Adsorbed layer on the square lattice, with a hard core, V₄ and V₅

The infinite square lattice consists of the integer points (x, y), with metric R² = x² + y². Each site has an occupation n = 0 or 1, and H = Σ V nᵢnⱼ, counting each pair once, with couplings labelled by symmetry class. No two particles may form a pair of class 1, 2 or 3. The particles model adatoms on the hollow sites of an fcc(100) face, ignoring any lower symmetry of the substrate.

class | R² | example | pairs per site
1 | 1 | (0,0) to (1,0) | 2
2 | 2 | (0,0) to (1,1) | 2
3 | 4 | (0,0) to (2,0) | 2
4 | 5 | (0,0) to (2,1) | 4
5 | 8 | (0,0) to (2,2) | 2

Bound the least energy per site E₀ at each coverage θ from 0 to close packing, for (V₄, V₅) = (5, 2) and (3, −1).

With spatial averages θ = ⟨n⟩ and P = ⟨nᵢnⱼ⟩, the energy per site is E = 4V₄P₄ + 2V₅P₅. An inequality that holds in every state of a small cluster can be averaged over all the cluster's symmetry images. That makes it a linear constraint on these moments in any configuration, periodic or not. Below, a, b, c, … are the values on a cluster's sites, in order, and brackets give the classes of their pairs. Coexisting domains of two structures attain the chord between their points (θ, E). Kanamori's method proves a chord to be E₀ by writing E minus the chord as a sum of nonnegative terms.

For (5, 2), E = 20P₄ + 4P₅. A search of periodic cells suggests these structures, with moments (θ, P₄, P₅):
I: the empty lattice; (0, 0, 0); E = 0
II: particles only at (0,0), with periods (3,0), (0,3) (9-site 3×3 cell); (1/9, 0, 0); E = 0
III: particles only where 3x − y ≡ 0 mod 8 (8-site cell); (1/8, 0, 1/16); E = 1/4
IV: particles only where 2x − y ≡ 0 mod 6 (6-site cell); (1/6, 1/24, 1/12); E = 7/6
V: particles only where 2x − y ≡ 0 mod 5 (5-site √5×√5 cell); (1/5, 1/10, 0); E = 2

Chord I–II is exact, as E = 20P₄ + 4P₅ ≥ 0.
On the 9-site cluster a (0,0), b (1,0), c (2,0), d (0,1), e (1,1), f (2,1), g (0,2), k (1,2), l (2,2) [ab, ac, ad, ae, ag, bc, bd, be, bf, bk, ce, cf, cl, de, df, dg, dk, ef, eg, ek, el, fk, fl, gk, gl, kl excluded; af, ak, bg, bl, cd, ck, dl, fg in class 4; al, cg in 5], the integer N = a+b+c+d+e+f+g+k+l has ⟨N⟩ = 9θ and ⟨N²⟩ = 9θ + 16P₄ + 4P₅, so (N−1)(N−2) ≥ 0 gives L₁ = 1 − 9θ + 8P₄ + 2P₅ ≥ 0.
Chord II–III is exact, as E − (18θ − 2) = 2L₁ + 4P₄ ≥ 0.
On the 10-site cluster a (0,−1), b (1,−1), c (−1,0), d (0,0), e (1,0), f (2,0), g (−1,1), k (0,1), l (1,1), m (0,2), add these lines, whose means follow the arrows:
  −(a + b + c + d + e + g + k + l) → −8θ
  af + ag + al + bc + bk + cl + cm + eg → 8P₄
  bg − fm → 0, in class 5
Over 31 allowed states the least sum is −1, so L₂ = 1 − 8θ + 8P₄ ≥ 0.
Chord III–IV is exact, as E − (22θ − 5/2) = 2L₁ + (1/2)L₂ ≥ 0.
On a (0,0), b (1,0), c (0,1), d (2,2) [ab, ac, bc excluded; bd, cd in 4; ad in 5], N = a+b+c−d has ⟨N⟩ = 2θ and ⟨N²⟩ = 4θ − 4P₄ − 2P₅, so N(N−1) ≥ 0 gives L₃ = θ − 2P₄ − P₅ ≥ 0.
Chord IV–V is exact, as E − (25θ − 3) = 3L₁ + 2L₃ ≥ 0.
Also 1/5 − θ = (1/5)L₁ + (4/5)L₃ + (2/5)P₅, so V is close-packed.

So at chemical potential μ the ground state has θ = 1/9 for 0 < μ < 18, θ = 1/8 for 18 < μ < 22 and θ = 1/6 for 22 < μ < 25. A linear program at fixed θ also bounds E₀, starting from the range that the one-site moment leaves each term alone (Fréchet's inequalities). The table gives its bound at the θ of II, III, IV and V as larger clusters are admitted, and the worst gap there, relative to |E| = 2 of V.

θ | 1/9 | 1/8 | 1/6 | 1/5 | gap
each term alone (Fréchet) | 0 | 0 | 0 | 0 | 100%
plus L on ≤ 4 sites | 0 | 0 | 0 | 0 | 100%
plus L on ≤ 9 sites | 0 | 1/4 | 7/6 | 2 | 0
plus L on ≤ 10 sites | 0 | 1/4 | 7/6 | 2 | 0

For (3, −1), E = 12P₄ − 2P₅. The candidates are:
I: θ = 0, E = 0
VI: particles only at (0,0), with periods (2,2), (2,−2) (8-site 2√2×2√2 cell); (1/8, 0, 1/8); E = −1/4
IV: θ = 1/6, E = 1/3
V: θ = 1/5, E = 6/5

Chord I–VI is exact, as E + 2θ = 2L₃ + 16P₄ ≥ 0.
Chord VI–IV is exact, as E − (14θ − 2) = 2L₂ + 2L₃ ≥ 0.
Chord IV–V is exact, as E − (26θ − 4) = 4L₁ + 10L₃ ≥ 0.
So θ = 1/8 for −2 < μ < 14 and θ = 1/6 for 14 < μ < 26. At θ = 1/5 the linear program's bound, with Fréchet's inequalities always kept, drops from 6/5 to 4/5 without L₁ and 1/2 without L₃. No other single L matters there.

The searches whose results were kept took 0.2 s, with candidate clusters and inequalities already listed.